The second heavy-hole miniband of a Ge/SiGe superlattice with three layers in 7.8 nm

At zero in-plane momentum, a heavy hole's envelope u(z) has H = −(d/dz) p (d/dz) + V, with p = (38.1/m) meV nm² for a relative mass m. These model layers repeat without end:

layer | material | d (nm) | V (meV) | m
1 | Si0.3Ge0.7 | 0.8 | 210 | 0.22
2 | Ge | 5 | 0 | 0.2
3 | Si0.15Ge0.85 | 2 | 100 | 0.21

Enclose miniband 2 for all Bloch vectors, in meV.

All bounds are rounded outwards (lower ones down, upper ones up). Widths, gaps and percentages come from the printed bounds.

A free (Neumann) cut lets u jump, so it can only lower the levels. A hard (Dirichlet) one forces u = 0, and can only raise them. Neither leaves any dependence on the Bloch vector. Cutting all three interfaces leaves boxes with levels V + p(jπ/d)², from j = 0 if free and j = 1 if hard. Here p ≈ 173.2, 190.5, 181.4 and pπ²/d² ≈ 2671, 75.2, 448. Rounded outwards, the free levels start 0, 75, 100 and the hard ones 76, 301, 548.

Each level is certified by a count. A layer's solution with end values u and w gives ⟨H − E⟩ = a(u² + w²) − 2buw, where q = √(|E − V|/p), a = pq cot qd and b = pq/sin qd (hyperbolic if E < V). Adding these forms gives an exact Schur complement, a cyclic matrix in which neighbouring interfaces couple by −b (the last by +b if u is antiperiodic). So the levels below E number Σ ⌊qd/π⌋, over layers with E > V, plus that matrix's negative pivots (Wittrick–Williams).

By Floquet theory the bottom of miniband 2 is the second antiperiodic level. At E = 101.7, with p and q unrounded in the later columns:

layer | E − V | q | qd | a | b
1 | −108.3 | 0.7908 | 0.633 | 244.615 | 202.684
2 | 101.7 | 0.7307 | 3.653 | 247.856 | −284.265
3 | 1.7 | 0.0968 | 0.194 | 89.578 | 91.283

From the interface before layer 1, the diagonal is 334.193, 492.471, 337.434 and the corner entry 91.283. These rounded entries have pivots 334, 370, 0.37, of the same signs as the exact ones, so the count is 1 + 0 = 1 and the bottom is above 101.7.

The top of miniband 2 is the second periodic level. At E = 147.6:

layer | E − V | q | qd | a | b
1 | −62.4 | 0.6003 | 0.480 | 232.867 | 208.376
2 | 147.6 | 0.8802 | 4.401 | 53.944 | −176.147
3 | 47.6 | 0.5122 | 1.024 | 56.513 | 108.764

From the interface before layer 1, the diagonal is 289.380, 286.811, 110.457 and the corner entry −108.764. These rounded entries have pivots 289, 137, −0.40, of the same signs as the exact ones, so the count is 1 + 1 = 2 and the top is below 147.6.

Bisecting on the same count gives the levels for each choice of cut:

cut at | bottom ≥ | top ≤ | excess over the last row's width | time
every interface | 75 | 301 | 394% | –
middle of layer 1 only | 100.7 | 153.9 | 16% | 38 ms on average
middle of layer 2 only | 38 | 152 | 149% | –
middle of layer 3 only | 100.9 | 154.9 | 18% | –
no cut | 101.77 | 147.51 | – | 39 ms

The free cut in layer 1 loses about 1.1 at the bottom. Adding γu² just after it and subtracting γu² just before it changes nothing in the uncut crystal, but makes the bound 101.48 at γ = 11, 101.77 at γ = 23 and 100.54 at γ = 45 meV nm. These γ are chosen from the uncut crystal's edge state, as about half, once and twice its p(du/dz)/u ≈ 22.6 there.

With no cut, the bottom is also at most 101.78 and the top at least 147.50, so the width lies in [45.72, 45.74]. Miniband 1 ends in [37.69, 37.70], so the gap below lies in [64.07, 64.09]. Miniband 3 starts in [197.17, 197.18], so the gap above lies in [49.66, 49.68].